Sturmian bounds for He₂H₆⁹⁺ as an uneven chain

Nuclei 1–8, of charges 1, 1, 2, 1, 1, 2, 1, 1, are fixed on the z axis at 0, 0.5, 1.25, 2, 2.75, 3.5, 4.25 and 4.75. An electron in ℝ³, at distances r₁, …, r₈ from them, has H = −½Δ − 1/r₁ − 1/r₂ − 2/r₃ − 1/r₄ − 1/r₅ − 2/r₆ − 1/r₇ − 1/r₈ in atomic units. We enclose its ground energy E.

Bounds are rounded outwards (lower ones down, upper ones up), and the ratios Mv/v up for E's lower bound and down for its upper one. Gaps and percentages of −E come from the printed bounds.

The point group D∞h makes the sites within {1,8}, {2,7}, {3,6} and {4,5} equivalent. The table gives the distances Rᵢⱼ, the potential of the other charges Zⱼ, and ⟨H⟩ (rounded up) in each nucleus's own 1s orbital. Distances, overlaps and matrices are shown rounded, but used unrounded.
site | to 1 | to 2 | to 3 | to 4 | to 5 | to 6 | to 7 | to 8 | Σ Zⱼ/Rᵢⱼ | 1s energy
1 | 0 | 0.5 | 1.25 | 2 | 2.75 | 3.5 | 4.25 | 4.75 | 5.48 | −4.54
2 | 0.5 | 0 | 0.75 | 1.5 | 2.25 | 3 | 3.75 | 4.25 | 6.95 | −5.19
3 | 1.25 | 0.75 | 0 | 0.75 | 1.5 | 2.25 | 3 | 3.5 | 5.64 | −7.28
4 | 2 | 1.5 | 0.75 | 0 | 0.75 | 1.5 | 2.25 | 2.75 | 7.31 | −5.94
Site 3 gives E ≤ −7.28, and merging all 10 units of charge gives E ≥ −50.

In the inner product of −½Δ + k²/2, k/rᵢ = Σₙ Pᵢₙ/n, where Pᵢₙ projects on the n² Sturmians of shell n about site i (hydrogen orbitals, all with exponent k). So H ≥ −k²/2 exactly when K = Σ ZᵢPᵢₙ/n is at most k (Birman–Schwinger). Past shell N, replacing 1/n by 1/(N+1) raises K and gives a lower bound on E, while replacing it by 0 gives an upper bound. As Σₙ Pᵢₙ = 1, either leaves a finite matrix.

For N = 1, K ≤ 5 + ½Σ ZᵢPᵢ₁, and that sum's nonzero eigenvalues are those of Mᵢⱼ = S(Rᵢⱼ)Zⱼ, with the overlap S(R) = (1+kR)e^(−kR). For a positive v, the top one lies between the least and greatest (Mv)ᵢ/vᵢ (Collatz–Wielandt). At k = 6.1, S(0.5) = 0.192, S(0.75) = 0.057, S(1.25) = 0.0042, S(1.5) = 0.0011 and the rest are under 0.0005. Here are M, with its columns summed over equivalent sites, and a v:
M | 1,8 | 2,7 | 3,6 | 4,5 | v | Mv/v
1 | 1.000 | 0.192 | 0.008 | <0.001 | 1 | 1.201
2 | 0.192 | 1.000 | 0.115 | 0.001 | 1 | 1.308
3 | 0.004 | 0.057 | 2.000 | 0.059 | 1 | 2.121
4 | <0.001 | 0.001 | 0.117 | 1.057 | 1 | 1.176
So K ≤ 5 + 2.121/2 ≤ 6.1, and E ≥ −18.605.
For the upper bound, K ≥ Σ ZᵢPᵢ₁. At k = 2.7, S(0.5) = 0.609, S(0.75) = 0.399, S(1.25) = 0.150, S(1.5) = 0.088, S(2) = 0.029, S(2.25) = 0.016, S(2.75) = 0.0050, S(3) = 0.0028, S(3.5) = 0.00082 and the rest are under 0.0005. Here are M, with its columns summed over equivalent sites, and a v:
M | 1,8 | 2,7 | 3,6 | 4,5 | v | Mv/v
1 | 1.000 | 0.609 | 0.301 | 0.034 | 2 | 2.734
2 | 0.609 | 1.000 | 0.804 | 0.104 | 3 | 2.885
3 | 0.151 | 0.402 | 2.033 | 0.487 | 5 | 2.723
4 | 0.034 | 0.104 | 0.975 | 1.399 | 4 | 2.712
So K reaches 2.712 ≥ 2.7, and E ≤ −3.645.

More shells, with k tuned, give these bounds in interval arithmetic. Only functions invariant under D∞h are needed, as the ground state is positive.
N | functions | tail 10/(N+1) | lower | upper | gap/(−E) | time
1 | 4 | 5 | −18.1 | −3.7 | 186% | 50 ms
2 | 12 | 10/3 | −11.5 | −4.8 | 87% | 20 ms
3 | 24 | 5/2 | −9.35 | −5.86 | 45% | 20 ms
4 | 40 | 2 | −8.51 | −6.48 | 26% | 20 ms
6 | 84 | 10/7 | −7.95 | −7.24 | 9.2% | 30 ms
8 | 144 | 10/9 | −7.81 | −7.54 | 3.5% | 40 ms
12 | 312 | 10/13 | −7.757 | −7.697 | 0.78% | 90 ms
16 | 544 | 10/17 | −7.746 | −7.722 | 0.31% | 0.3 s
20 | 840 | 10/21 | −7.742 | −7.729 | 0.17% | 0.7 s
From N = 12 to 20 the gap falls like N^−3.0. The upper bound passes site 3's −7.28 by N = 8. An uncertified Ritz calculation in 398 Gaussians gives −7.737.

A cut only misprices the weight beyond it. Here, uncertified, are the N = 20 trial state's weights ⟨Pᵢₙ⟩ in percent, the Gaussians' ⟨1/rᵢ⟩ = −∂E/∂Zᵢ, and the same derivative of the N = 2 lower bound.
site | n=1 | 2 | 3 | 4 | 5 | 6 | n>6 | ⟨1/rᵢ⟩ | at N=2
1 | 1.0 | 4.8 | 11.7 | 15.9 | 13.5 | 9.7 | 43.4 | 0.517 | 1.47
2 | 6.0 | 13.7 | 17.7 | 12.1 | 8.9 | 10.2 | 31.4 | 0.735 | 1.62
3 | 30.4 | 15.3 | 10.9 | 9.8 | 11.3 | 9.1 | 13.2 | 1.26 | 2.81
4 | 22.1 | 25.0 | 25.1 | 11.6 | 10.0 | 1.3 | 4.9 | 1.23 | 1.61
So ⟨−½Δ⟩ ≈ −7.737 + 2×0.517 + 2×0.735 + 4×1.26 + 2×1.23 ≈ 2.3. Cutting only some sites from 20 shells to 2 drops the lower bound from −7.742 to −8.582 for {3,6} (11% of −E), −8.562 for {1,8} (11%), −8.340 for {2,7} (7.7%) and −7.977 for {4,5} (3.0%).

Multiplying every length by t, at N = 20, with the nuclear repulsion U ≥ 31.01/t:
t | E | gap/(−E) | E + U at least
0.25 | [−19.4621, −19.4593] | 0.014% | 104
0.5 | [−12.5319, −12.5272] | 0.038% | 49.4
0.75 | [−9.4778, −9.4702] | 0.080% | 31.8
1 | [−7.742, −7.729] | 0.17% | 23.2
1.25 | [−6.626, −6.606] | 0.30% | 18.1
1.5 | [−5.855, −5.826] | 0.50% | 14.8
2 | [−4.881, −4.823] | 1.2% | 10.6
E rises with t (Lieb–Simon), so each row's lower bound holds out to the next, starting from −50 at t = 0. That keeps E + U above He⁺'s −2 for all t ≤ 2.